Counting the levels of a linear potential with an exponential centre

In the continuum in three dimensions, H = −∇² + V(r) (ħ = 1, mass ½), with V(r) = r + e^(−3r). For E = 8, 6.6 and 5, limit the number N(ℓ) of levels below E with angular momentum ℓ, and the total Σ(2ℓ + 1)N(ℓ).

Limits and their constants are rounded outwards to the digits shown (lower ones down, upper ones up), before being turned into whole counts. The tables' limits and the percentages come from the printed numbers.

In t = ln r, N(ℓ) counts the levels of −d²/dt² − q below −λ², where λ = ℓ + ½ and q = r²(E − V). At E = 8, q = r²(8 − r − e^(−3r)), which peaks at r ≈ 5.3 and vanishes at 8.00. As q ≤ 75.86 ≤ 9.5², only ℓ ≤ 8 can count (Hardy). Each nodal interval needs its own share of ∫q₊^p dt, where q₊ = max(q, 0) (Bargmann for p = 1, otherwise Glaser–Martin–Grosse–Thirring):
∫q₊ dt ≈ 85.222, times 1/2, gives N ≤ 42.62/λ
∫q₊² dt ≈ 4368.1, times 3/16, gives N ≤ 819.1/λ³
∫q₊⁴ dt ≈ 1.7353×10⁷, times 945/8192, gives N ≤ 2002000/λ⁷
Solvable wells in t, with y ∝ r^b, give both limits. Morse's c + A(2y − y²) has ⌈(√A − √(λ² − c))/|b| − ½⌉ levels. A negative count means none. Interval arithmetic proves:
(a) Aimed at ℓ = 0, y = (r/5.3)² allows q ≥ 75(2y − y²), so N ≥ ⌈3.830 − λ/2⌉.
(b) Aimed at ℓ = 0, y = (r/5.3)^(3/2) allows q ≤ 77(2y − y²), so N ≤ ⌈5.350 − 2λ/3⌉.
The table has the three integral limits that depend on λ, which are to be rounded down, and the lettered ones, which are to be rounded up. Then come the range that all the limits prove, and the true N from a validated node count.
ℓ | p=1 | p=2 | p=4 | (a) | (b) | proved | N
0 | 85.3 | 6560 | 257000000 | 3.58 | 5.02 | 4–6 | 5
1 | 28.5 | 243 | 118000 | 3.08 | 4.35 | 4–5 | 4
2 | 17.1 | 52.5 | 3290 | 2.58 | 3.69 | 3–4 | 3
3 | 12.2 | 19.2 | 312 | 2.08 | 3.02 | 3–4 | 3
4 | 9.48 | 8.99 | 53.6 | 1.58 | 2.35 | 2–3 | 2
5 | 7.75 | 4.93 | 13.2 | 1.08 | 1.69 | 2 | 2
6 | 6.56 | 2.99 | 4.09 | 0.58 | 1.02 | 1–2 | 1
7 | 5.69 | 1.95 | 1.50 | 0.08 | 0.35 | 1 | 1
8 | 5.02 | 1.34 | 0.63 | −0.42 | −0.31 | 0 | 0
The total, 121, is bracketed by 4 + 12 + 15 + 21 + 18 + 22 + 13 + 15 = 120 and 6 + 15 + 20 + 28 + 27 + 22 + 26 + 15 = 159. For ℓ ≤ 8, Bargmann alone allows 734, and all the integrals 495. Numerically, as λ rises from ½, N drops at λ ≈ 0.57, 2.48, 4.31, 6.09 and 7.84. These have Σλ ≈ 21.29 and Σλ³ ≈ 803.3, which are 50% and 98% of their Lieb–Thirring limits, 42.62 and 819.1.

At E = 6.6, q = r²(6.6 − r − e^(−3r)), which peaks at r ≈ 4.4 and vanishes at 6.60. As q ≤ 42.6 ≤ 7.5², only ℓ ≤ 6 can count. The integrals are about 47.805, 1376.8 and 1725000, so N ≤ 23.91/λ, 258.2/λ³ and 199000/λ⁷.
(a) Aimed at ℓ = 0, y = (r/4.4)² allows q ≥ 42(2y − y²), so N ≥ ⌈2.740 − λ/2⌉.
(b) Aimed at ℓ = 0, y = (r/4.4)^(3/2) allows q ≤ 43(2y − y²), so N ≤ ⌈3.872 − 2λ/3⌉.
ℓ | p=1 | p=2 | p=4 | (a) | (b) | proved | N
0 | 47.9 | 2070 | 25500000 | 2.49 | 3.54 | 3–4 | 3
1 | 15.94 | 76.6 | 11700 | 1.99 | 2.88 | 2–3 | 3
2 | 9.57 | 16.6 | 327 | 1.49 | 2.21 | 2–3 | 2
3 | 6.84 | 6.03 | 30.93 | 0.99 | 1.54 | 1–2 | 2
4 | 5.32 | 2.84 | 5.33 | 0.49 | 0.88 | 1 | 1
5 | 4.35 | 1.56 | 1.31 | −0.01 | 0.21 | 0–1 | 1
6 | 3.68 | 0.95 | 0.41 | −0.51 | −0.46 | 0 | 0
The total, 56, is bracketed by 3 + 6 + 10 + 7 + 9 = 35 and 4 + 9 + 15 + 14 + 9 + 11 = 62.

At E = 5, q = r²(5 − r − e^(−3r)), which peaks at r ≈ 3.3 and vanishes at 5.00. As q ≤ 18.52 ≤ 4.5², only ℓ ≤ 3 can count. The integrals are about 20.722, 259.88 and 61596, so N ≤ 10.37/λ, 48.73/λ³ and 7106/λ⁷.
(a) Aimed at ℓ = 0, y = (r/3.3)² allows q ≥ 18(2y − y²), so N ≥ ⌈1.621 − λ/2⌉.
(b) Aimed at ℓ = 0, y = (r/3.3)^(3/2) allows q ≤ 19(2y − y²), so N ≤ ⌈2.406 − 2λ/3⌉.
ℓ | p=1 | p=2 | p=4 | (a) | (b) | proved | N
0 | 20.8 | 390 | 910000 | 1.37 | 2.08 | 2–3 | 2
1 | 6.92 | 14.5 | 416 | 0.87 | 1.41 | 1–2 | 2
2 | 4.15 | 3.12 | 11.7 | 0.37 | 0.74 | 1 | 1
3 | 2.97 | 1.14 | 1.11 | −0.13 | 0.08 | 0–1 | 0
The total, 13, is bracketed by 2 + 3 + 5 = 10 and 3 + 6 + 5 + 7 = 21.